Two coupled potential curves

(a) A particle on the line with two internal states has H = −d²/dx² + [[V₁, C], [C, V₂]] (ħ²/2m = 1), with V₁ = x² + 2x, V₂ = x² − 2x and C = 5. Enclose its lowest energy E₀.
(b) As in (a), with V₂ = x² − 2x + 4.

Bounds are rounded outwards (lower ones down, upper ones up). Gaps and percentages come from the rounded numbers as printed.

(a) Each channel obeys −d²/dx² ≥ W′ − W² with a W of its own. So with Uᵢ = Vᵢ + Wᵢ′ − Wᵢ², H ≥ E if U₁ > E and (U₁ − E)(U₂ − E) ≥ C² everywhere.

The uncoupled oscillators' W₁ = x + 1 and W₂ = x − 1 give the constants 0 and 0, so E₀ ≥ −√25 = −5.

Take W₁ = W₂ = 4x/5, and E = −106/25. Then
  U₁ − E = 9x²/25 + 2x + 126/25 = (9/25)(x + 25/9)² + 509/225
  U₂ − E = 9x²/25 − 2x + 126/25
  (U₁ − E)(U₂ − E) − C² = 81x⁴/625 − 232x²/625 + 251/625 = (81/625)(x² − 116/81)² + 11/81
so E₀ ≥ −106/25 = −4.24.

Take W₁ = 5x/6 + 1/6 and W₂ = 5x/6 − 1/6, and E = −21/5. Then
  U₁ − E = 11x²/36 + 31x/18 + 901/180 = (11/36)(x + 31/11)² + 851/330
  U₂ − E = 11x²/36 − 31x/18 + 901/180
  (U₁ − E)(U₂ − E) − C² = 121x⁴/1296 + 301x²/3240 + 1801/32400
so E₀ ≥ −21/5 = −4.2.

Upper bound. Put exp(−a(x − bᵢ)²/2) in channel i, with overlap exp(−a(b₁ − b₂)²/4). For a = 7/8, b₁ = −3/16 and b₂ = 3/16, the channels' energies are 7/16 + 4/7 − 87/256 = 1199/1792 and 7/16 + 4/7 − 87/256 = 1199/1792, and their coupling is 5e^(−63/2048). So E₀ ≤ 1199/1792 − √(25e^(−63/1024)) < −4.17944.

So −4.20000 ≤ E₀ ≤ −4.17944, a gap of 2.5% of the height above the lower adiabatic curve's minimum (0.820). Numerically (uncertified) E₀ ≈ −4.179815. On the same scale the lower bounds −5.00000, −4.24000 and −4.20000 miss it by 100%, 7.3% and 2.5%, and the upper by 0.046%.

(b) The uncoupled oscillators' W₁ = x + 1 and W₂ = x − 1 give the constants 0 and 4, so E₀ ≥ 2 − √(2² + 25) = 2 − √29 > −3.3852.

Take W₁ = W₂ = 4x/5 + 2/5, and E = −14/5. Then
  U₁ − E = 9x²/25 + 34x/25 + 86/25 = (9/25)(x + 17/9)² + 97/45
  U₂ − E = 9x²/25 − 66x/25 + 186/25
  (U₁ − E)(U₂ − E) − C² = 81x⁴/625 − 288x³/625 + 204x²/625 + 648x/625 + 371/625 = (81/625)(x² − 16x/9 − 4/3)² + (164/625)(x + 33/41)² + 4951/25625
so E₀ ≥ −14/5 = −2.8.

For a = 7/8, b₁ = −5/8 and b₂ = −1/4, the channels' energies are 7/16 + 4/7 − 55/64 = 67/448 and 7/16 + 4/7 + 73/16 = 39/7, and their coupling is 5e^(−63/2048). So E₀ ≤ 2563/896 − √((347/128)² + 25e^(−63/1024)) < −2.6944.

So −2.8000 ≤ E₀ ≤ −2.6944, a gap of 12% of the height above the lower adiabatic curve's minimum (0.883). Numerically (uncertified) E₀ ≈ −2.69860. On the same scale the lower bounds −3.3852 and −2.8000 miss it by 78% and 11%, and the upper by 0.48%.